How much frustration a ferromagnet on a five-coordinated tetragonal net survives, J = (J₁, −1, −0.5)

Spins 1/2 sit on an infinite five-coordinated tetragonal net. Its 3D cell has eight sites (A1 to A8), and A2(0,0,1) is A2 shifted by (0,0,1) cells. Each cell's 20 bonds form three symmetry classes:
class 1, J₁ > 0: A1–A5, A2–A7, A3–A8, A4–A6 (making dimers)
class 2, J₂ = −1: A1–A2, A1–A2(0,0,1), A3–A4, A3–A4(0,0,−1), A5–A7, A5–A7(0,0,1), A6–A8, A6–A8(0,0,1) (making chains)
class 3, J₃ = −0.5: A1–A4(0,−1,−1), A1–A6, A2–A3, A2–A8(−1,0,0), A3–A7(0,1,1), A4–A5(1,1,0), A5–A6(−1,0,0), A7–A8(−1,−1,0) (making chains)
H = Σ J Sᵢ·Sⱼ counts each bond once, with ħ = 1. Bound J₁*, the largest J₁ at which the fully polarized state is a ground state.

Bounds are rounded outwards (lower ones down, upper ones up), and a tiny safety margin can shift even round values. Gaps come from the printed bounds.

Let p₁, p₂, p₃ average the singlet projector Π = 1/4 − S·S by class. A cell's energy exceeds the polarized state's by −4J₁p₁ + 8p₂ + 4p₃. Three spins obey aΠ₁₂ + bΠ₂₃ ≥ Π₁₃/(1/a + 1/b) for a, b > 0, like conductances in series. The path A1–A4(0,−1,−1)–A3(0,−1,0)–A7(0,0,1)–A5 spans a class-1 bond. Sharing each ferromagnetic coupling among that path's symmetry copies gives 1 to each of its two class-2 bonds and 1/2 to each of its two class-3 bonds. So J₁* ≥ 1/(2 × 1 + 2 × 2) = 1/6.

To test magnons of long wavelength, tilt the spins by small angles proportional to u = 0, 1, 5, 4, 10, −4, 9, −5 on A1, A2, A3, A4, A5, A6, A7, A8, growing by −10, 0 and 0 per cell along the axes. A bond's Π is then proportional to (Δu)², and by class Σ(Δu)² is 2 × 8² + 2 × 10² = 328, 8 × 1² = 8 and 8 × 4² = 128. So J₁* ≤ (8 + 0.5 × 128)/328 = 9/41 < 0.220.

A search for compact bound states of two, three or four magnons found none that beats one magnon.

Spread the coefficients of −4J₁p₁ + 8p₂ + 4p₃ over a cluster to make an operator W, perhaps with added terms whose weights cancel over equivalent places. If W ≥ 0, then summing its symmetry copies shows that no state lies below the polarized one, so J₁* ≥ J₁. Here are five of 50 clusters tried with tuned weights, each the best trade-off of bound and simplicity in its size range, except V, picked as a weaker contrast:
I, a pentagon with one of its 14 neighbours: A1, A2, A3, A8, A6, A2(0,0,1)
II, a square with four of its twelve neighbours: A1, A2, A7, A5, A6(−1,0,0), A4(0,−1,−1), A8(−1,0,0), A3(0,−1,−1)
III, a square with six of its twelve neighbours: A1, A2, A7, A5, A6(−1,0,0), A4(0,−1,−1), A8(−1,0,0), A3(0,−1,−1), A1(0,0,−1), A5(0,0,−1)
IV, a class-1 bond with six of its eight neighbours and four further sites: A1, A5, A2, A7, A2(0,0,1), A7(0,0,1), A6(−1,0,0), A4(0,−1,−1), A3(0,−1,0), A8(−1,0,1), A8(−1,0,0), A3(0,−1,−1)
V, a square with eight of its twelve neighbours: A1, A2, A7, A5, A6(−1,0,0), A4(0,−1,−1), A8(−1,0,0), A3(0,−1,−1), A1(0,0,−1), A5(0,0,−1), A6, A4(−1,−1,0)
The table has the best J₁ at which a search by Newton's method certified each, to 0.001, with the number of free weights in brackets.
cluster | sites | equal weights | tuned weights | added pair terms | added four-site terms | gap relative to 0.220 | seconds
I | 6 | 0.142 | 0.166 (3) | 0.166 (4) | none free | 25% | 0.2
II | 8 | 0.199 | 0.210 (3) | 0.210 (5) | 0.210 (8) | 4.5% | 0.5
III | 10 | 0.150 | 0.211 (5) | 0.213 (10) | 0.214 (37) | 2.7% | 3
IV | 12 | 0.177 | 0.213 (7) | 0.215 (18) | not run | 2.3% | 2
V | 12 | 0.116 | 0.211 (6) | 0.219 (12) | not run | 0.45% | 3

At J₁ = 0.21, number the sites of II from 1 to 8 and share out these weights evenly:
Π, class 1, total −0.84: −0.44 over 1–4; −0.4 over 2–3
Π, class 2, total 8: 2.6 over 1–2, 3–4; 5.4 over 5–7, 6–8
Π, class 3, total 4: 2 over 1–6, 4–5; 2 over 2–7, 3–8
Interval Cholesky factorization proves W ≥ 0.0013 outside the polarized multiplet, where it vanishes, so J₁* ≥ 0.21.

The best lower bound is the table's entry for V with added pair terms, whose certificate isn't printed. So 0.219 ≤ J₁* ≤ 0.220. The two sides are only 0.001 apart.